The saturation field of a spin-(½, 1) Heisenberg strip with two sites, one triangle and two squares per cell

Each cell n ∈ ℤ has spins aₙ and bₙ of lengths ½ and 1 (ħ = 1), and

H = H₀ − h Sᶻ_total, with H₀ = Σₙ [aₙ·aₙ₊₁ + aₙ·bₙ₊₁ + bₙ·aₙ₊₂ + 0.5 aₙ·aₙ₊₂].

Bracket h_sat, the least h at which the polarized state is a ground state.

Upper bounds are rounded up.

The polarized state has ⟨H₀⟩ = 1/4 + 2 × 1/2 + 0.5 × 1/4 = 1.375 per cell. A magnon (one spin lowered by a step) of momentum k costs an eigenvalue of h + T, where the Hermitian matrix T has

T_aa = −3.5 + cos k + 0.5 cos 2k, T_bb = −1, T_ab = 0.5√2 (e^(ik) + e^(−2ik)).

With u = cos k, det(h + T) = h² + u²h + uh − 5h − 4u³ − u² + 2u + 3. This is h(h − 3) at k = 0 and (h − 4)(h − 1) at k = π. Over all k, the largest root in h occurs at cos k = −1/2. Below it a magnon lowers the energy, so h_sat ≥ h₁ = (21 + 3√33)/8 ≈ 4.77921.

For each spin let ν = s − Sᶻ and β = S⁺/√(2s). Then, summing the quadratic form over sites, H = const + β†(h + T)β + V, with

V = Σₙ [ν(aₙ)ν(aₙ₊₁) + ν(aₙ)ν(bₙ₊₁) + ν(bₙ)ν(aₙ₊₂) + 0.5 ν(aₙ)ν(aₙ₊₂) + (h − 1) ν(bₙ)(ν(bₙ) − 1)/2].

Every part is nonnegative at h₁, so h_sat = h₁ exactly.

For comparison, H is the sum of the translates of

K = (1/2) (a₁·a₂ + a₂·a₃ + a₁·a₃) + a₁·b₂ + b₁·a₃ − h[(1/3) (aᶻ₁ + aᶻ₂ + aᶻ₃) + (1/2) (bᶻ₁ + bᶻ₂)],

whose polarized state lies below all its states with 1, 2, 3 and 4 magnons beyond h ≈ 5.8665, 4.773, 3.007 and 2.079 respectively (no larger number needs more than the highest of these), so h_sat ≤ 5.867. Adding to K the best terms that cancel between translates gives 4.77922.

With coupling g on aₙ·aₙ₊₂, the cluster a₁…a₄ confirms each h₁ as h_sat to 0.00001:

g | h₁ | reached at
−0.5 | 4 | k = π
0.25 | 4.4769 | k ≈ 0.706π
0.75 | 5.1309 | k ≈ 0.635π
1 | 5.5208 | k ≈ 0.610π
1.5 | 6.3768 | k ≈ 0.577π
2 | 2 + 2√7 ≈ 7.2915 | k ≈ 0.557π